# Superexchange as a rigorous lower bound: 5 electrons in 4 orbitals of the methylperoxyl radical with its C–H6 bond stretched to 1.55 Å

The methylperoxyl radical (CH₃O₂, SMILES CO[O], with its heavy atoms numbered from the left), with its C–H6 bond stretched from 1.09 to 1.55 Å. We keep 5 electrons in 4 atom-centred combinations of ROHF/6-31G orbitals of the doublet, and freeze the other 20. They are 1 = sp(O2), 2 = sp(C→H6), 3 = s(H6), 4 = p(O3). Only the Coulomb integrals (pp|qq) are kept, and the mean field of the others is included in h.

H = Σ h_pq E_pq + ½ Σ (pq|rs) (E_pq E_rs − δ_qr E_ps), where E_pq = a†_p↑ a_q↑ + a†_p↓ a_q↓. It is defined by these rounded integrals, in units of 10 millihartree, with h_pq = h_qp and (pq|rs) = (qp|rs) = (rs|pq). Any others are zero.
h11 = −265, h22 = −172, h33 = −144, h44 = −178, h12 = 5, h13 = −2, h23 = −20, h24 = 4, h34 = −1
(11|11) = 93, (11|22) = 30, (11|33) = 20, (11|44) = 39, (22|22) = 70, (22|33) = 38, (22|44) = 24, (33|33) = 71, (33|44) = 19, (44|44) = 74

Proved bounds are rounded outwards, and the gaps between them come from the printed numbers. Means, estimates and other approximate numbers below are rounded one at a time, so a list of them can miss its exact total in the last digit, and one that shows as zero may just be small. The bounds and gains that are used to compare choices come from unrounded coefficients, so a proof with rounded ones can differ from them. Choices that are combined are tuned again together, so their gains do not simply add.

The aim is to bound the lowest energy E of 5 electrons from below, starting from the limit of weak hopping. Write n_p = E_pp, T_pq = E_pq + E_qp and S_p for the spin in orbital p, with numbers in place of subscripts, as in T12.

## Charges, spins and hops

H = D + 5 T12 − 2 T13 − 20 T23 + 4 T24 − T34,
where D depends only on the occupations. It is Σ h_pp n_p, plus (pp|pp) for each doubly occupied orbital, plus (pp|qq) n_p n_q for each p < q.

Writing the occupations of orbitals 1 to 4 in a row, D is lowest for 2111, where it is −672. If the hops t T_pq between two singly occupied orbitals lead to occupations that are higher by Δ and Δ′, second-order perturbation theory lowers their singlet by J ≈ 2t²/Δ + 2t²/Δ′. That is Anderson's superexchange, which is an estimate and not a bound.

| hop | t | rise in D | estimated J |
| --- | --- | --- | --- |
| T12 | 5 | 73 (to 1211) | none |
| T13 | −2 | 87 (to 1121) | none |
| T23 | −20 | 29 (to 2201), 36 (to 2021) | 49.81 |
| T24 | 4 | 53 (to 2210), 43 (to 2012) | 1.35 |
| T34 | −1 | 62 (to 2120), 45 (to 2102) | 0.08 |

## A trial state

H is small enough to diagonalize numerically, so we use the ground state to choose the total spin and up to six ways to pair the spins. Start from a spin state Φ with the occupations 2111, creating the electrons in the order of their orbitals. A bracket [pq] means that the spins of p and q are ↑↓ − ↓↑, and any other lone spin is up. Then mix in the hops, with amplitudes that are tuned between 0 and twice the estimate −t/Δ, and rounded:
Φ = [23]
X = −0.1 E21 + 0.02 E31 + 0.56 E23 + 0.5 E32 − 0.12 E24 − 0.12 E42 + 0.03 E43
ψ = (1 + X + X²/2) Φ
Summing exactly over its determinants gives, for the main couplings and hops,
⟨S2·S3⟩ ≈ −0.51
⟨T23⟩ ≈ 1.84
The hops contribute −38.55 to its energy and the rest of H −661.26, both rounded up, so E ≤ −699.81.

## Completing the square on each hop

When orbitals p and q hold two electrons, T_pq connects only their singlet |s⟩ to |20⟩ and |02⟩, each with the amplitude √2. For any α, α′ > 0 take the vectors x = α|20⟩ + √2 t|s⟩ and y = α′|02⟩ + √2 t|s⟩. The nonnegative operator xx†/α + yy†/α′ is then that part of t T_pq, plus α|20⟩⟨20| + α′|02⟩⟨02| + J|s⟩⟨s|. When they hold one or three electrons, T_pq has the eigenvalues ±1, so t T_pq + |t| ≥ 0. Altogether,
t T_pq ≥ −F(n_p, n_q) − J |s⟩⟨s|, with J = 2t²/α + 2t²/α′,
where F(2, 0) = α, F(0, 2) = α′, F = |t| when n_p + n_q is odd, and F = 0 otherwise. On singly occupied orbitals |s⟩⟨s| = ¼ − S_p·S_q.

A larger α gives a smaller J, but it is taken from the energy of the ionic occupations, which mustn't sink below the rest. So α can be about Δ, less |t| for each other hop that the transfer leaves with an odd number of electrons, plus the spin energy that the transfer destroys. Occupations with two transfers limit the sum of two α, and at a fixed sum, Σ t²/α is least with each α in proportion to |t|. These values were tuned numerically, and each J is rounded up. To allow for rounding, the tuning for a proof keeps 1.5 millihartree to spare on all the occupations but those of Φ.

| hop | Σ of the sizes of the other hops at its ends | α | α′ | J |
| --- | --- | --- | --- | --- |
| T12 | 26 | 1.2 | 110 | 42.13 |
| T13 | 26 | 0.46 | 44 | 17.58 |
| T23 | 12 | 53 | 59 | 28.66 |
| T24 | 26 | 61 | 39 | 1.35 |
| T34 | 26 | 56 | 7.2 | 0.32 |

A hop that has an odd number of electrons in 2111 itself would lose a whole |t| there. But its two values of F need only have a product of at least t², so move most of the cost to the other side:
T12: F(1, 2) = 52 and F(2, 1) = 0.49
T13: F(1, 2) = 27 and F(2, 1) = 0.15

Now H is at least D − Σ F plus spin terms. These are −J/4 for each hop whose orbitals are both singly occupied, and the Heisenberg model
42.13 S1·S2 + 17.58 S1·S3 + 28.66 S2·S3 + 1.35 S2·S4 + 0.32 S3·S4

## Bounding the spins

In 2111 only orbitals 2, 3 and 4 have spins, so concentrate on the couplings among those, and bound each of the others by itself. Each S_p·S_q lies between −¾ and ¼, which gives about −22.75. But a spin can't satisfy all its couplings at once, so split the model into clusters and bound each whole. Three spins with the couplings a, b and c have their lowest doublet at −(a + b + c)/4 − ½ √(a² + b² + c² − ab − bc − ca), because adding (a + b + c)/4 leaves an operator whose square is constant on doublets.

- 28.66 S2·S3 + 1.35 S2·S4 + 0.32 S3·S4 has a, b, c = 28.66, 1.35, 0.32, so the lowest doublet is near −21.50 and the state with all spins up near 7.58. It is at least −21.51.

With −J/4 for each hop between lone spins, summed and rounded down, the spin terms in 2111 are at least −21.51 − 7.59 = −29.1.

## Checking the occupations

An empty or doubly occupied orbital has no spin, so it drops out of its clusters, and what is left of each is bounded in the same way, rounding down. What remains is a classical problem: to find the lowest total among the 16 ways to occupy the orbitals. The closest contenders are these.

| occupations | D − D(2111) | Σ F | spin terms, at least | total |
| --- | --- | --- | --- | --- |
| 2111 | 0 | 0.64 | −29.1 | −29.74 |
| 2201 | 29 | 58.46 | 0 | −29.46 |
| 2021 | 36 | 65.2 | 0 | −29.2 |
| 2210 | 53 | 82.15 | 0 | −29.15 |
| 1112 | 61 | 5 | −88.39 | −32.39 |
| 1202 | 85 | 114.2 | 0 | −29.2 |

The other 10 have totals of at least −28. Hence E ≥ −672 − 32.39 = −704.39.

The lower bound is at most 4.58 below the upper bound. Evaluating each nonnegative part in ψ shows where that slack lies.

| part | slack |
| --- | --- |
| the squares for T23 | 0.07 |
| the squares for the weaker hops | 1.56 |
| the bounds on the spin terms | 0.02 |
| occupations whose total isn't the lowest | 2.93 |

## Letting α depend on the other orbitals

A transfer can cost much less once other electrons have moved, and a single α has to respect the cheapest case. The least rise in D for each of the main hops between lone spins, first from 2111 and then from any occupations with one electron at each of its ends, is: T23, 29 and 24; T24, 43 and 15; T34, 45 and 12.

The other orbitals' occupations commute with T_pq, so its squares may depend on them. When they differ from those in 2111, use other values β and β′ in place of α and α′. The singlet then costs 2t²/β + 2t²/β′, and any excess over J, rounded up, becomes F(1, 1).

With everything optimized again and nothing rounded, the bound would be about −701.59 without any β. From there, using β for one hop would gain (computed, not proved): T23, 0.05; T24, 0.08; T34, 0.07. Doing it for all of these would gain 0.16. That is too little of the gap of 4.58 to be worth a second proof.

## Result

So −704.39 ≤ E ≤ −699.81 is proved for this Hamiltonian. The window is 4.58 wide (about 46 millihartree). Diagonalizing in floating point gives E ≈ −699.82, which isn't part of the proof.

# The same method for one C–H σ bond and one C–N π bond of formaldoxime with its C–H5 bond stretched to 1.50 Å

Formaldoxime (CH₃NO, SMILES C=NO), with its C–H5 bond stretched from 1.08 to 1.50 Å. Bond lengths in Å: C–N 1.26. We keep 4 electrons in 4 atom-centred combinations of RHF/cc-pVDZ orbitals, and freeze the other 20. They are 1 = p(C), 2 = p(N), 3 = sp(C→H5), 4 = s(H5). Only the Coulomb integrals (pp|qq) and the larger exchange integrals (pq|pq) are kept, and the mean field of the others is included in h.

H = Σ h_pq E_pq + ½ Σ (pq|rs) (E_pq E_rs − δ_qr E_ps), where E_pq = a†_p↑ a_q↑ + a†_p↓ a_q↓. It is defined by these rounded integrals, in units of 10 millihartree, with h_pq = h_qp and (pq|rs) = (qp|rs) = (rs|pq). Any others are zero.
h11 = −162, h22 = −145, h33 = −179, h44 = −138, h12 = −17, h34 = −22
(11|11) = 60, (11|22) = 36, (11|33) = 57, (11|44) = 31, (22|22) = 74, (22|33) = 34, (22|44) = 22, (33|33) = 73, (33|44) = 40, (44|44) = 71
(13|13) = 5

The aim is to bound the lowest energy E of 4 electrons from below, starting from the limit of weak hopping.

## Charges, spins and hops

An exchange integral K = (pq|pq) contributes −2K S_p·S_q − ½ K n_p n_q, and also moves a pair between the occupations (n_p, n_q) = (2, 0) and (0, 2) with the amplitude K. Adding K to the energy of each of those two makes that pair hopping a square. Dropping these squares leaves
H ≥ D − 17 T12 − 22 T34 − 10 S1·S3,
where D depends only on the occupations. It is Σ h_pp n_p, plus (pp|pp) for each doubly occupied orbital, plus ((pp|qq) − ½ K) n_p n_q for each p < q, less K where they hold (2, 0) or (0, 2).

Writing the occupations of orbitals 1 to 4 in a row, D is lowest for 1111, where it is −406.5.

| hop | t | rise in D | estimated J |
| --- | --- | --- | --- |
| T12 | −17 | 36.5 (to 2011), 25.5 (to 0211) | 38.50 |
| T34 | −22 | 27.5 (to 1120), 36.5 (to 1102) | 61.72 |

## A trial state

H is small enough to diagonalize numerically, so we use the ground state to choose the total spin and up to six ways to pair the spins. Start from a spin state Φ with the occupations 1111, creating the electrons in the order of their orbitals. A bracket [pq] means that the spins of p and q are ↑↓ − ↓↑. Then mix in the hops, with amplitudes that are tuned between 0 and twice the estimate −t/Δ, and rounded:
Φ = 10[12][34] − [13][24]
X = 0.32 E12 + 0.44 E21 + 0.48 E34 + 0.38 E43
ψ = (1 + X + X²/2) Φ
Summing exactly over its determinants gives, for the main couplings and hops,
⟨S1·S2⟩ ≈ −0.58, ⟨S1·S3⟩ ≈ 0.03, ⟨S3·S4⟩ ≈ −0.55
⟨T12⟩ ≈ 1.62, ⟨T34⟩ ≈ 1.71
The hops contribute −65.099 to its energy and the rest of H −391.916, both rounded up, so E ≤ −457.01.

## Completing the square on each hop

These values were tuned numerically, and each J is rounded up.

| hop | Σ of the sizes of the other hops at its ends | α | α′ | J |
| --- | --- | --- | --- | --- |
| T12 | 0 | 50 | 41 | 25.66 |
| T34 | 0 | 53 | 64 | 33.39 |

Now H is at least D − Σ F plus spin terms. These are −J/4 for each hop whose orbitals are both singly occupied, and the Heisenberg model
25.66 S1·S2 − 10 S1·S3 + 33.39 S3·S4

## Bounding the spins

Each S_p·S_q lies between −¾ and ¼, which gives about −46.79. But a spin can't satisfy all its couplings at once, so split the model into clusters and bound each whole. The formula for three spins also gives the lowest singlet of four spins, with a, b, c = J12 + J34, J13 + J24, J14 + J23 in terms of their couplings. Every level of four spins that isn't a singlet appears among the four states with one spin down.

- 25.66 S1·S2 − 10 S1·S3 + 33.39 S3·S4 has a, b, c = 59.05, −10, 0, so the lowest singlet is near −44.58, the lowest state with one spin down near −19.53 and the state with all spins up near 12.26. It is at least −44.58.

With −J/4 for each hop between lone spins, summed and rounded down, the spin terms in 1111 are at least −44.58 − 14.77 = −59.35.

## Checking the occupations

What remains is a classical problem: to find the lowest total among the 19 ways to occupy the orbitals. The closest contenders are these.

| occupations | D − D(1111) | Σ F | spin terms, at least | total |
| --- | --- | --- | --- | --- |
| 1111 | 0 | 0 | −59.35 | −59.35 |
| 1102 | 36.5 | 64 | −25.67 | −53.17 |
| 0220 | 36.5 | 94 | 0 | −57.5 |
| 2002 | 56.5 | 114 | 0 | −57.5 |

The other 15 have totals of at least −51.17. Hence E ≥ −406.5 − 59.35 = −465.85.

The lower bound is at most 8.84 below the upper bound.

| part | slack |
| --- | --- |
| the squares for T12 | 2.37 |
| the squares for T34 | 2.04 |
| the squares for pair hopping | 0.26 |
| the bounds on the spin terms | 0.01 |
| occupations whose total isn't the lowest | 4.15 |
| rounding of the total and of the rows above | 0.01 |

## Letting α depend on the other orbitals

The least rise in D for each of the main hops between lone spins, first from 1111 and then from any occupations with one electron at each of its ends, is: T12, 25.5 and 9; T34, 27.5 and 11.

The other orbitals' occupations commute with T_pq, so its squares may depend on them. When they differ from those in 1111, use other values β and β′ in place of α and α′.

With everything optimized again and nothing rounded, the bound would be about −465.17 without any β. From there, using β for one hop would gain (computed, not proved): T12, 3.58; T34, 3.62. Doing it for all of these would gain 3.70. A hop can help with others though not alone, so start from all of them, and leave out each in turn, smallest gain first, if nine tenths of that total remains. Do it for T34.

| hop | α | α′ | J | β, β′ and F(1, 1) |
| --- | --- | --- | --- | --- |
| T12 | 54 | 43 | 24.15 | none |
| T34 | 58 | 67 | 31.14 | 48, 57, 6.01 |

The clusters become
- 24.15 S1·S2 − 10 S1·S3 + 31.14 S3·S4 has a, b, c = 55.29, −10, 0, so the lowest singlet is near −41.78, the lowest state with one spin down near −18.28 and the state with all spins up near 11.32. It is at least −41.78.

With −J/4 for each hop between lone spins, summed and rounded down, the spin terms in 1111 are at least −41.78 − 13.83 = −55.61.

| occupations | D − D(1111) | Σ F | spin terms, at least | total |
| --- | --- | --- | --- | --- |
| 1111 | 0 | 0 | −55.61 | −55.61 |
| 0211 | 25.5 | 49.01 | −31.15 | −54.66 |
| 1120 | 27.5 | 58 | −24.16 | −54.66 |
| 2011 | 36.5 | 60.01 | −31.15 | −54.66 |
| 1102 | 36.5 | 67 | −24.16 | −54.66 |
| 0220 | 36.5 | 91 | 0 | −54.5 |
| 2002 | 56.5 | 111 | 0 | −54.5 |

The other 12 have totals of at least −35.5. Hence E ≥ −406.5 − 55.61 = −462.11.

The lower bound is at most 5.10 below the upper bound.

| part | slack |
| --- | --- |
| the squares for T12 | 1.82 |
| the squares for T34 | 1.31 |
| the squares for pair hopping | 0.26 |
| the bounds on the spin terms | 0.02 |
| occupations whose total isn't the lowest | 1.67 |
| rounding of the total and of the rows above | 0.02 |

## Result

So −462.11 ≤ E ≤ −457.01 is proved for this Hamiltonian. The window is 5.10 wide (about 51 millihartree). Diagonalizing in floating point gives E ≈ −459.77, which isn't part of the proof.

# The same method for one C–H σ bond and one C–N π bond of formaldoxime with its C–H5 bond stretched to 2.15 Å

Formaldoxime (CH₃NO, SMILES C=NO), with its C–H5 bond stretched from 1.08 to 2.15 Å. Bond lengths in Å: C–N 1.26. We keep 4 electrons in 4 atom-centred combinations of RHF/cc-pVDZ orbitals, and freeze the other 20. They are 1 = p(C), 2 = p(N), 3 = sp(C→H5), 4 = s(H5). Only the Coulomb integrals (pp|qq) and the larger exchange integrals (pq|pq) are kept, and the mean field of the others is included in h.

H = Σ h_pq E_pq + ½ Σ (pq|rs) (E_pq E_rs − δ_qr E_ps), where E_pq = a†_p↑ a_q↑ + a†_p↓ a_q↓. It is defined by these rounded integrals, in units of 10 millihartree, with h_pq = h_qp and (pq|rs) = (qp|rs) = (rs|pq). Any others are zero.
h11 = −153, h22 = −142, h33 = −161, h44 = −119, h12 = −17, h34 = −11
(11|11) = 60, (11|22) = 36, (11|33) = 54, (11|44) = 24, (22|22) = 74, (22|33) = 33, (22|44) = 19, (33|33) = 64, (33|44) = 30, (44|44) = 62
(13|13) = 4

The aim is to bound the lowest energy E of 4 electrons from below, starting from the limit of weak hopping.

## Charges, spins and hops

An exchange integral K = (pq|pq) contributes −2K S_p·S_q − ½ K n_p n_q, and also moves a pair between the occupations (n_p, n_q) = (2, 0) and (0, 2) with the amplitude K. Adding K to the energy of each of those two makes that pair hopping a square. Dropping these squares leaves
H ≥ D − 17 T12 − 11 T34 − 8 S1·S3,
where D depends only on the occupations. It is Σ h_pp n_p, plus (pp|pp) for each doubly occupied orbital, plus ((pp|qq) − ½ K) n_p n_q for each p < q, less K where they hold (2, 0) or (0, 2).

Writing the occupations of orbitals 1 to 4 in a row, D is lowest for 1111, where it is −381.

| hop | t | rise in D | estimated J |
| --- | --- | --- | --- |
| T12 | −17 | 37 (to 2011), 25 (to 0211) | 38.74 |
| T34 | −11 | 34 (to 1120), 32 (to 1102) | 14.68 |

## A trial state

H is small enough to diagonalize numerically, so we use the ground state to choose the total spin and up to six ways to pair the spins. Start from a spin state Φ with the occupations 1111, creating the electrons in the order of their orbitals. A bracket [pq] means that the spins of p and q are ↑↓ − ↓↑. Then mix in the hops, with amplitudes that are tuned between 0 and twice the estimate −t/Δ, and rounded:
Φ = 5[12][34] − [13][24]
X = 0.35 E12 + 0.46 E21 + 0.3 E34 + 0.29 E43
ψ = (1 + X + X²/2) Φ
Summing exactly over its determinants gives, for the main couplings and hops,
⟨S1·S2⟩ ≈ −0.55, ⟨S1·S3⟩ ≈ 0.07, ⟨S3·S4⟩ ≈ −0.62
⟨T12⟩ ≈ 1.70, ⟨T34⟩ ≈ 1.45
The hops contribute −44.76 to its energy and the rest of H −368.57, both rounded up, so E ≤ −413.33.

## Completing the square on each hop

These values were tuned numerically, and each J is rounded up.

| hop | Σ of the sizes of the other hops at its ends | α | α′ | J |
| --- | --- | --- | --- | --- |
| T12 | 0 | 53 | 47 | 23.21 |
| T34 | 0 | 30 | 34 | 15.19 |

Now H is at least D − Σ F plus spin terms. These are −J/4 for each hop whose orbitals are both singly occupied, and the Heisenberg model
23.21 S1·S2 − 8 S1·S3 + 15.19 S3·S4

## Bounding the spins

Each S_p·S_q lies between −¾ and ¼, which gives about −30.80. But a spin can't satisfy all its couplings at once, so split the model into clusters and bound each whole.

- 23.21 S1·S2 − 8 S1·S3 + 15.19 S3·S4 has a, b, c = 38.4, −8, 0, so the lowest singlet is near −29.08, the lowest state with one spin down near −14.26 and the state with all spins up near 7.60. It is at least −29.09.

With −J/4 for each hop between lone spins, summed and rounded down, the spin terms in 1111 are at least −29.09 − 9.6 = −38.69.

## Checking the occupations

What remains is a classical problem: to find the lowest total among the 19 ways to occupy the orbitals. The closest contenders are these.

| occupations | D − D(1111) | Σ F | spin terms, at least | total |
| --- | --- | --- | --- | --- |
| 1111 | 0 | 0 | −38.69 | −38.69 |
| 0211 | 25 | 47 | −15.2 | −37.2 |
| 0220 | 41 | 77 | 0 | −36 |
| 2002 | 51 | 87 | 0 | −36 |

The other 15 have totals of at least −31.2. Hence E ≥ −381 − 38.69 = −419.69.

The lower bound is at most 6.36 below the upper bound.

| part | slack |
| --- | --- |
| the squares for T12 | 0.79 |
| the squares for T34 | 1.85 |
| the squares for pair hopping | 0.13 |
| the bounds on the spin terms | 0.07 |
| occupations whose total isn't the lowest | 3.52 |

## Letting α depend on the other orbitals

The least rise in D for each of the main hops between lone spins, first from 1111 and then from any occupations with one electron at each of its ends, is: T12, 25 and 7; T34, 32 and 14.

The other orbitals' occupations commute with T_pq, so its squares may depend on them. When they differ from those in 1111, use other values β and β′ in place of α and α′.

With everything optimized again and nothing rounded, the bound would be about −418.83 without any β. From there, using β for one hop would gain (computed, not proved): T12, 3.18; T34, 3.10. Doing it for all of these would gain 3.31. A hop can help with others though not alone, so start from all of them, and leave out each in turn, smallest gain first, if nine tenths of that total remains. Do it for T12.

| hop | α | α′ | J | β, β′ and F(1, 1) |
| --- | --- | --- | --- | --- |
| T12 | 59 | 47 | 22.1 | 47, 35, 6.72 |
| T34 | 40 | 38 | 12.42 | none |

The clusters become
- 22.1 S1·S2 − 8 S1·S3 + 12.42 S3·S4 has a, b, c = 34.52, −8, 0, so the lowest singlet is near −26.20, the lowest state with one spin down near −14.08 and the state with all spins up near 6.63. It is at least −26.2.

With −J/4 for each hop between lone spins, summed and rounded down, the spin terms in 1111 are at least −26.2 − 8.63 = −34.83.

| occupations | D − D(1111) | Σ F | spin terms, at least | total |
| --- | --- | --- | --- | --- |
| 1111 | 0 | 0 | −34.83 | −34.83 |
| 0211 | 25 | 47 | −12.43 | −34.43 |
| 1102 | 32 | 44.72 | −22.11 | −34.83 |
| 1120 | 34 | 46.72 | −22.11 | −34.83 |
| 2011 | 37 | 59 | −12.43 | −34.43 |
| 0220 | 41 | 75 | 0 | −34 |
| 2002 | 51 | 85 | 0 | −34 |

The other 12 have totals of at least −25. Hence E ≥ −381 − 34.83 = −415.83.

The lower bound is at most 2.50 below the upper bound.

| part | slack |
| --- | --- |
| the squares for T12 | 0.41 |
| the squares for T34 | 0.73 |
| the squares for pair hopping | 0.13 |
| the bounds on the spin terms | 0.04 |
| occupations whose total isn't the lowest | 1.18 |
| rounding of the total and of the rows above | 0.01 |

## Result

So −415.83 ≤ E ≤ −413.33 is proved for this Hamiltonian. The window is 2.50 wide (about 25 millihartree). Diagonalizing in floating point gives E ≈ −414.37, which isn't part of the proof.